A ring of 17 squares around 1/4 of a flux quantum

· · · · A · · ·
· · B C D · · ·
· E F ○ G H I ·
J K L M N O P Q

A flux f = 1/4 threads the hole ○, and the lettered unit squares are field-free, with Neumann walls. Bound the lowest eigenvalue λ₁ of the continuum magnetic Laplacian.

Bounds, including those on the difference between two levels, are rounded outwards (lower ones down, upper ones up). Gaps and that difference come from the printed bounds.

For an upper bound, let ψ have constant modulus, and let its phase change only across the strips from the hole to the outside: C and M of length 1; EF of length 2; GHI of length 3. They add like resistors, to Σ1/length = 17/6, so λ₁ ≤ (π/2)²/(17×17/6) ≤ 0.0513.

From below, split ψ into its means on the squares and a remainder, which costs at least π². That gives 1/λ₁ ≤ 1/a + 1/π², where a is the lowest level of the squares' graph Laplacian, with the phase π/2 on LM. Less 0.0185, that matrix has these Gaussian pivots:

square | neighbours | diagonal | pivot
A | D | 0.9815 | 0.982
B | C F | 1.9815 | 1.982
C | B D | 1.9815 | 1.477
D | A C G | 2.9815 | 1.286
E | F K | 1.9815 | 1.982
F | B E L | 2.9815 | 1.709
G | D H N | 2.9815 | 2.162
H | G I O | 2.9815 | 2.519
I | H P | 1.9815 | 1.585
J | K | 0.9815 | 0.982
K | E J L | 2.9815 | 1.305
L | F K M | 2.9815 | 1.083
M | L N | 1.9815 | 1.059
N | G M O | 2.9815 | 1.436
O | H N P | 2.9815 | 1.403
P | I O Q | 2.9815 | 1.020
Q | P | 0.9815 | 0.0013

All 17 are positive, so a > 0.0185 and λ₁ ≥ 0.0184. On Crouzeix–Raviart triangles of diameter h:

h | edges | Liu's bound | linear Ritz | gap/Ritz | time
1 | 116 | 0.0210 | 0.0282 | 26% | 20 ms
1/2 | 436 | 0.0228 | 0.0258 | 12% | 30 ms
1/4 | 1688 | 0.0236 | 0.0248 | 4.8% | 80 ms
1/8 | 6640 | 0.02395 | 0.02442 | 1.9% | 0.5 s

Given Liu's bound on a higher level, Lehmann–Goerisch with quartic elements encloses two.

f | graph bound | given | λ₁ | λ₂ | strips' bound
1/12 | 0.00213 | λ₃ ≥ 0.399 | 0.002800 to 0.002801 | 0.1815 to 0.1816 | π²/1734 ≤ 0.00570
1/6 | 0.00845 | λ₃ ≥ 0.397 | 0.01103 to 0.01104 | 0.1725 to 0.1726 | 2π²/867 ≤ 0.0228
1/4 | 0.0184 | λ₃ ≥ 0.394 | 0.02418 to 0.02419 | 0.1582 to 0.1583 | 3π²/578 ≤ 0.0513
1/3 | 0.0315 | λ₃ ≥ 0.392 | 0.04120 to 0.04122 | 0.1399 to 0.1400 | 8π²/867 ≤ 0.0911
5/12 | 0.0457 | λ₃ ≥ 0.39 | 0.05981 to 0.05983 | 0.1202 to 0.1203 | 25π²/1734 ≤ 0.143
1/2 | 0.0541 | λ₃ ≥ 0.389 | 0.07105 to 0.07107 | 0.1086 to 0.1087 | 6π²/289 ≤ 0.205

At f = 1/2 they avoid crossing by 0.0375 to 0.0377, and the lower quartic state has these probabilities, in percent and uncertified:

   ·    ·    ·    ·  4.7    ·    ·    ·
   ·    ·  0.1  1.7  4.8    ·    ·    ·
   ·  0.7  0.5    ○  7.1 10.5 13.2    ·
 1.3  1.2  1.7  4.2  7.7 11.0 13.9 15.7